A ladder of bounds on the lowest ¹Σ⁺, ³Σ⁺ and ³Π levels of two electrons on three charges 3/2 (line with spacings R and 2R, R = 2 bohr)

Two electrons move in the continuum around fixed point charges: X(1), X(2) and X(3) lie on a line in that order, with spacings R and 2R, where R = 2. In atomic units Ĥ = h₁ + h₂ + 1/r₁₂, with h = −∇²/2 − (3/2)/r_X(1) − (3/2)/r_X(2) − (3/2)/r_X(3). Energies omit the Coulomb energy among the centres, (9/4)/2 + (9/4)/4 + (9/4)/6 = 2.0625. The point group is C∞v, of whose rotations about the z axis only multiples of 45° are used to sort the states. In each of the sectors ¹Σ⁺ (totally symmetric), ³Σ⁺ and ³Π (transforming like x), the levels are E₀ ≤ E₁ ≤ …, with each multiplet counted once. Enclose E₀.

Bounds are rounded outwards (lower ones and ρ down, upper ones up). Percentage gaps come from the printed numbers.

The simplest bound unites the centres. With the hydrogen-like g_A = −∇²/2 − 4.5/r_A, h = (1/3)g_X(1) + (1/3)g_X(2) + (1/3)g_X(3), so dropping the repulsion and filling each g's shells gives at least −20.25 for singlets (1s²) and −12.65625 for triplets (1s 2s). The states of h below −0.49 are counted by the eigenvalues above 1 of its Birman–Schwinger kernel. Expanding that in 1518 Sturmians, with a bound on the rest, shows that eigenvalue number 27 is at most 0.991, so there are only 26: 10×σ + 5×π + 2×δ + φ. Gaussian orbitals |i⟩ approximate those, and 4×σ + 3×π more allow for correlation. Bounds on their residuals prove h ≥ Σ eᵢ|i⟩⟨i| − 0.49(1 − P), where P projects on all 36. These are the main ones used below, with their radius about the centre of charge, their mean inverse distance from each kind of centre (which shows where they sit) and their e:

orbital | √⟨r²⟩ | ⟨1/r_X(1)⟩ | ⟨1/r_X(2)⟩ | ⟨1/r_X(3)⟩ | e
1σ | 1.91 | 0.90 | 1.18 | 0.22 | −2.3696
2σ | 2.40 | 1.17 | 0.92 | 0.23 | −1.9001
3σ | 3.40 | 0.19 | 0.28 | 1.46 | −1.7583
1π | 2.67 | 0.46 | 0.52 | 0.21 | −1.1742
4σ | 2.8 | 0.31 | 0.52 | 0.42 | −1.0846
2π | 3.6 | 0.29 | 0.31 | 0.35 | −0.8996
3π | 4.3 | 0.30 | 0.32 | 0.29 | −0.7250

¹Σ⁺ has 14·15/2 (σ⊗σ) + 8·9/2 (π⊗π) + 2·3/2 (δ⊗δ) + 1·2/2 (φ⊗φ) = 145 configurations. ³Σ⁺ has 14·13/2 (σ⊗σ) + 8·7/2 (π⊗π) + 2·1/2 (δ⊗δ) = 120 configurations. ³Π has 14·8 (σ⊗π) + 8·2 (π⊗δ) + 2·1 (δ⊗φ) = 130 configurations. Without repulsion a configuration has its bare energy, the sum of its e. A state with an electron outside P is only known to lie above −2.3696 − 0.49 = −2.8596, a ceiling on every bound from these orbitals. Bazley's projection restores part of the repulsion: by Cauchy–Schwarz, 1/r₁₂ is at least the operator that is (Q r₁₂ Q)⁻¹ on a set Q of configurations and 0 elsewhere, so that replacement lowers every level.

Alone in Q, a configuration is lifted by 1/⟨r₁₂⟩, which is less than its true ⟨1/r₁₂⟩, while the others stay at their bare energies. The lowest few are:

sector | configuration | bare | ⟨r₁₂⟩ | bare + 1/⟨r₁₂⟩ | ⟨1/r₁₂⟩
¹Σ⁺ | (1σ)² | −2.3696 − 2.3696 = −4.7392 | 1.649 | −4.13 | 0.812
¹Σ⁺ | 1σ 2σ | −2.3696 − 1.9001 = −4.2697 | 1.462 | −3.59 | 0.959
¹Σ⁺ | 1σ 3σ | −2.3696 − 1.7583 = −4.1279 | 4.737 | −3.92 | 0.242
¹Σ⁺ | (2σ)² | −1.9001 − 1.9001 = −3.8002 | 2.085 | −3.32 | 0.729
³Σ⁺ | 1σ 2σ | −2.3696 − 1.9001 = −4.2697 | 2.387 | −3.85 | 0.477
³Σ⁺ | 1σ 3σ | −2.3696 − 1.7583 = −4.1279 | 4.753 | −3.92 | 0.228
³Σ⁺ | 2σ 3σ | −1.9001 − 1.7583 = −3.6584 | 5.183 | −3.47 | 0.213
³Σ⁺ | 1σ 4σ | −2.3696 − 1.0846 = −3.4542 | 3.343 | −3.16 | 0.357
³Π | 1σ 1π | −2.3696 − 1.1742 = −3.5438 | 2.655 | −3.17 | 0.443
³Π | 1σ 2π | −2.3696 − 0.8996 = −3.2692 | 4.099 | −3.03 | 0.291
³Π | 1σ 3π | −2.3696 − 0.7250 = −3.0946 | 4.257 | −2.86 | 0.299
³Π | 2σ 1π | −1.9001 − 1.1742 = −3.0743 | 2.776 | −2.71 | 0.428

With Q made of all configurations of the lowest orbitals (44 s in all), each sector's first two levels are bounded as follows:

orbitals | size of Q in ¹Σ⁺ | E₀ ≥ | E₁ ≥ | size of Q in ³Σ⁺ | E₀ ≥ | E₁ ≥ | size of Q in ³Π | E₀ ≥ | E₁ ≥
1 | 1 | −4.2697 | −4.1327 | 0 | −4.2697 | −4.1279 | 0 | −3.5438 | −3.2692
2 | 3 | −4.1279 | −4.1179 | 1 | −4.1279 | −3.8508 | 0 | −3.5438 | −3.2692
3 | 6 | −4.1171 | −3.9181 | 3 | −3.9229 | −3.8345 | 0 | −3.5438 | −3.2692
5 | 7 | −4.1135 | −3.9181 | 3 | −3.9229 | −3.8345 | 3 | −3.2692 | −3.1671
7 | 16 | −4.1025 | −3.9157 | 10 | −3.9211 | −3.8270 | 5 | −3.2692 | −3.1629
12 | 25 | −4.0995 | −3.9153 | 16 | −3.9207 | −3.8222 | 14 | −3.1625 | −3.0946
18 | 47 | −4.0952 | −3.9148 | 34 | −3.9201 | −3.8198 | 36 | −3.1566 | −3.0156
26 | 74 | −4.0942 | −3.9145 | 56 | −3.9199 | −3.8180 | 62 | −3.1562 | −3.0124
31 | 98 | −4.0874 | −3.9142 | 77 | −3.9195 | −3.8110 | 93 | −3.1541 | −3.0111
36 | 145 | −4.0707 | −3.9138 | 120 | −3.9190 | −3.8036 | 130 | −3.1491 | −3.0092

For a normalized ψ of K symmetrized correlated Gaussians, λ = ⟨Ĥ⟩ is an upper bound and r = (Ĥ − λ)ψ is the residual. If λ < ρ ≤ E₁, then (Ĥ − E₀)(Ĥ − ρ) ≥ 0, which gives Temple's E₀ ≥ λ − ‖r‖²/(ρ − λ). Even with half its kinetic energy, h is certified to stay above −4. So with T the electrons' kinetic energy and any s > 0, Ĥ + c ≥ (T + s)/2 for c = 8 + s/2. Dividing the product by Ĥ + c discounts the residual's short wavelengths, and gives the weighted bound E₀ ≥ λ − μ(ρ + c)/(ρ − λ) for a certified μ ≥ 2⟨r|(T + s)⁻¹|r⟩. Both norms are rounded up far enough to cover the rounding of λ.

¹Σ⁺ has ρ = −3.914, s = 2 and c = 9:

K | λ | ‖r‖² | μ | Temple's bound | weighted bound | seconds
4 | −3.970 | 2.59 | 0.124 | −50.3 | −15.232 | 0.1
8 | −4.012 | 1.85 | 0.0474 | −22.9 | −6.472 | 0.2
16 | −4.033 | 1.11 | 0.0114 | −13.37 | −4.521 | 0.4
32 | −4.038 | 0.620 | 0.00360 | −9.04 | −4.186 | 0.9
64 | −4.0398 | 0.312 | 0.000569 | −6.52 | −4.0629 | 2.3
128 | −4.04008 | 0.107 | 4.98×10⁻⁵ | −4.889 | −4.04209 | 7.0
256 | −4.040104 | 0.0396 | 4.30×10⁻⁶ | −4.355 | −4.040278 | 27

In the last row ρ − λ = 0.126104, so the weighted bound subtracts 4.30×10⁻⁶·5.086/0.126104 ≤ 0.000174.

In ³Σ⁺, Lehmann's matrix form of both bounds treats two Ritz functions together, which only needs ρ ≤ E₂. Bazley's bound on that level is −3.4469. With ρ = −3.447, s = 2 and c = 9, the bounds on E₀ are:

K | λ₀ | λ₁ | unweighted bound | weighted bound | seconds
16 | −3.891 | −3.762 | −10.54 | −4.423 | 0.5
32 | −3.905 | −3.782 | −7.41 | −4.011 | 1.1
64 | −3.9092 | −3.786 | −5.40 | −3.9227 | 2.4
128 | −3.9097 | −3.7871 | −4.420 | −3.9110 | 6.4
256 | −3.90974 | −3.78723 | −4.079 | −3.90989 | 23

³Π has ρ = −3.01, s = 2 and c = 9 (its Gaussians also reach ³Φ, which Bazley's bound puts above −2.8596):

K | λ | ‖r‖² | μ | Temple's bound | weighted bound | seconds
4 | −3.083 | 1.32 | 0.0655 | −21.2 | −8.458 | 0.1
8 | −3.114 | 0.914 | 0.0294 | −11.91 | −4.808 | 0.3
16 | −3.131 | 0.675 | 0.0118 | −8.71 | −3.716 | 0.6
32 | −3.136 | 0.406 | 0.00287 | −6.36 | −3.273 | 1.4
64 | −3.1381 | 0.186 | 0.000550 | −4.60 | −3.1639 | 3.6
128 | −3.13840 | 0.0897 | 9.67×10⁻⁵ | −3.837 | −3.14292 | 10
256 | −3.138436 | 0.0381 | 2.11×10⁻⁵ | −3.436 | −3.139421 | 40

In the last row ρ − λ = 0.128436, so the weighted bound subtracts 2.11×10⁻⁵·5.99/0.128436 ≤ 0.000985.

Here are the lower bounds together. In brackets is each one's gap to the best upper bound, relative to the ionization energy (the ion's ground energy, from a separate trial function, less this level's upper bound: −2.365 + 4.040 = 1.675 for ¹Σ⁺, −2.365 + 3.909 = 1.544 for ³Σ⁺, −2.365 + 3.138 = 0.773 for ³Π).

method | ¹Σ⁺ | ³Σ⁺ | ³Π
united centres | −20.25 (968%) | −12.657 (567%) | −12.657 (1231%)
bare | −4.7392 (42%) | −4.2697 (23%) | −3.5438 (52%)
Bazley, one configuration | −4.2697 (14%) | −4.1279 (14%) | −3.2692 (17%)
Bazley, 36 orbitals | −4.0707 (1.8%) | −3.9190 (0.60%) | −3.1491 (1.4%)
Temple | −4.355 (19%) | −4.079 (11%) | −3.436 (38%)
weighted | −4.040278 (0.010%) | −3.90989 (0.0097%) | −3.139421 (0.13%)
E₀ ∈ | [−4.040278, −4.040104] | [−3.90989, −3.90974] | [−3.139421, −3.138436]

³Σ⁺ − ¹Σ⁺ is in [0.130214, 0.130538], and the first row whose bound on ³Σ⁺ proves that order is "Bazley, 36 orbitals". ³Π − ¹Σ⁺ is in [0.900683, 0.901842], and the first row whose bound on ³Π proves that order is "bare". Adding 2.0625 for the centres puts ¹Σ⁺ above −1.978, at least 0.272 above separated centres with one 1s electron on a charge 3/2 and one 1s electron on another charge 3/2 (−9/8 − 9/8 = −2.25). Adding 2.0625 for the centres puts ³Σ⁺ above −1.848, at least 0.402 above separated centres with one 1s electron on a charge 3/2 and one 1s electron on another charge 3/2. The lowest triplet is ³Σ⁺, as the same methods give ³Π ≥ −3.139421 and at least −2.8596 in every other sector. The last trial functions have these means, which are not bounds (Σ runs over the electrons, and equivalent centres are averaged):

state | kinetic energy | r₁₂ | 1/r₁₂ | Σ1/r_X(1) | Σ1/r_X(2) | Σ1/r_X(3)
¹Σ⁺ | 1.962 | 2.14 | 0.588 | 1.874 | 2.075 | 0.445
³Σ⁺ | 2.171 | 4.93 | 0.219 | 1.197 | 1.352 | 1.651
³Π | 1.446 | 3.38 | 0.350 | 1.304 | 1.526 | 0.460